A donor in a parabolic dot and a magnetic field

The confinement has ω_x = 0.25, ω_y = 0.25 and ω_z = 0.25, and B = 0.25 lies along z. In effective atomic units and without spin, H = ½(p + A)² + 0.03125x² + 0.03125y² + 0.03125z² − 1/r, with A = (−0.125y, 0.125x, 0). Enclose E, the lowest level with L_z = m = −3 and even parity under z → −z, in the 3D continuum.

Bounds, including intermediate ones, are rounded outwards (lower ones down, upper ones up), and each ε up to which W ≥ 0 is proved is rounded down. Gaps and percentages come from the printed numbers.

In this sector H = H₀ − 1/r with H₀ = ½p² + (5/128)ρ² + 0.03125z² − 0.375, where ρ² = x² + y². Its transverse frequency is 0.2795. Its spectrum in the sector starts at E₀ = 4·0.2795 + 0.5·0.25 − 0.375 ≈ 0.8680.

Dropping the harmonic terms leaves the Coulomb level n = 4, so E ≥ −1/32 − 0.375. By the diamagnetic inequality, 0.38(p + A)² − 1/r ≥ −0.5/0.76. The rest of H is at least 0.4756, so E ≥ −0.1823. The tangent (5/128)ρ² ≥ 0.7801 − 3.895/ρ² turns |m| = 3 into 1.1 and n into 2.1, so dropping the well in z, E ≥ 0.2917. Giving 0.105p² to the attraction puts its level n = 4 at −0.03125/0.21. Then H₀ − 0.105p² starts at 1.2430·√0.79 − 0.375 ≥ 0.7298. Together, E ≥ 0.5809. From above, the trial function r³ e^(−λr) with nℓ = 4f has ⟨H⟩ = 0.5λ² − 0.25λ − 0.375 + (55/64)/λ², and λ = 1.2 gives E ≤ 0.6418.

To prove E ≥ ε, show that H − ε has no negative eigenvalue. For a share t of the kinetic energy, write H − ε = [t(p² + λ²)/2 − 1/r] + W. The bracket is diagonal in the Sturmians, which are Coulomb functions with the common exponent λ and ⟨1/r⟩ = 1. Its entries are tλn − 1, with n = radial nodes + ℓ + 1, so only the first few are negative. If W ≥ 0, then W ≥ WP(PWP)⁻¹PW for any projector P (Aronszajn), and with P on a few Sturmians that leaves a finite matrix. For one function φ, with w = ⟨s, Wφ⟩ on each Sturmian s, the determinant changes sign, so that one negative eigenvalue is lifted, if ⟨φ, Wφ⟩ + Σw²/(tλn − 1) < 0. Sturmians left out of a table have w = 0.

Take t = 0.1873, λ = 1.3 and ε = 0.5872. Then H₀ − 0.09365p² starts at 1.243034·√0.8127 − 0.375 ≥ 0.74559. That is at least ε + tλ²/2 = 0.7454685, so W ≥ 0. For the single Sturmian φ with nℓ = 4f,
  Wφ = [4.22604/r − 1.8072 + (5/128)ρ² + 0.03125z²]φ.
The table has each operator's element between s and φ at λ = 1. By scaling, w is their sum with the weights −1.8072/1.3 ≈ −1.390154, 0.0390625/1.3³ ≈ 0.01777993 and 0.03125/1.3³ ≈ 0.01422394, plus 4.22604 for s = φ.
s (nℓ) | overlap | ρ² | z² | w | tλn − 1 | w²/(tλn − 1)
4f | 4 | 80 | 10 | 0.23006 | −0.02604 | −2.0326
5f | −√2 | −60√2 | −15√2/2 | 0.30643 | 0.21745 | 0.43182
6f | 0 | 40 | 5 | 0.78232 | 0.46094 | 1.3278
6h | 0 | −8√5 | 8√5 | −0.063611 | 0.46094 | 0.0087785
7f | 0 | −4√30/3 | −√30/6 | −0.14283 | 0.70443 | 0.028960
7h | 0 | 4√15/3 | −4√15/3 | 0.018363 | 0.70443 | 4.79e-4
The last column and ⟨φ, Wφ⟩ = 0.23006 add up to −0.0047 < 0. That lifts the bracket's only negative entry, so E ≥ 0.5872.

Now P takes all Sturmians with n ≤ N. The upper bound is Rayleigh–Ritz's in the same shells, with its own λ, and both are checked in interval arithmetic.
N | functions | λ | t | lower | upper | gap/binding | seconds, given λ
4 | 1 | 1.3 | 0.1873 | 0.5872 | 0.642 | 0.20 | 0.01
5 | 2 | 1.7 | 0.1343 | 0.5874 | 0.602 | 0.052 | 0.01
6 | 4 | 1.4 | 0.1717 | 0.58803 | 0.5925 | 0.016 | 0.01
8 | 9 | 1.4 | 0.1716 | 0.58804 | 0.58861 | 0.0020 | 0.01
10 | 16 | 2 | 0.106 | 0.588044 | 0.588184 | 5.0e-4 | 0.02
13 | 30 | 2.5 | 0.07446 | 0.5881405 | 0.58814308 | 9.2e-6 | 0.02
17 | 56 | 2.5 | 0.074 | 0.5881428862 | 0.5881428932 | 2.5e-8 | 0.01
With E₀ ≈ 0.86803398875, the binding energy obeys 0.2798910955 ≤ E₀ − E ≤ 0.2798911026, and relative gaps use its lower end. The earlier lower bounds fall short of the best upper one by 355% (free atom), 275% (diamagnetic inequality), 106% (tangent), 2.6% (shared kinetic energy) and 0.34% (one-function projection).

Keeping only the lowest angular momenta, at N = 10 and the same λ, with t searched afresh:
max ℓ | its weight in ψ at N = 17 (uncertified) | lower | upper
3 | 0.99910 | 0.58804 | 0.58869
5 | 8.9e-4 | 0.588044 | 0.588185
7 | 9.5e-7 | 0.588044 | 0.588184

At N = 10 and λ = 2, a small t leaves more Sturmians with tλn < 1, and a large t makes W ≥ 0 fail sooner:
t | 1/(tλ) | W ≥ 0 is proved up to ε = | lower
0.01 | 50.0 | 0.8418 | none found
0.03 | 16.7 | 0.7892 | none found
0.06 | 8.33 | 0.7101 | 0.5862
0.106 | 4.72 | 0.5883 | 0.588044
0.21 | 2.38 | 0.3098 | 0.309

The best Ritz function's moments (uncertified), with the first trial's in brackets, are ⟨1/r⟩ ≈ 0.289 (0.300), ⟨ρ²⟩ ≈ 12.8 (13.9) and ⟨z²⟩ ≈ 1.75 (1.74).

Other levels, bounded the same way:
sector | level | lower | upper | level − E ≥ | ≤
m = 0, even in z | 1 | −0.41172 | −0.41169 | −0.99987 | −0.99983
m = 0, odd in z | 1 | 0.22785 | 0.22786 | −0.36030 | −0.36028
m = −1, even in z | 1 | 0.12383 | 0.12384 | −0.46432 | −0.46430

Varying B:
B | E₀ | binding at least | at most
0.0875 | 1.009 | 0.26857 | 0.26859
0.175 | 0.9220 | 0.27352 | 0.27354
0.25 | 0.8680 | 0.27989 | 0.27990
0.35 | 0.8207 | 0.29056 | 0.29058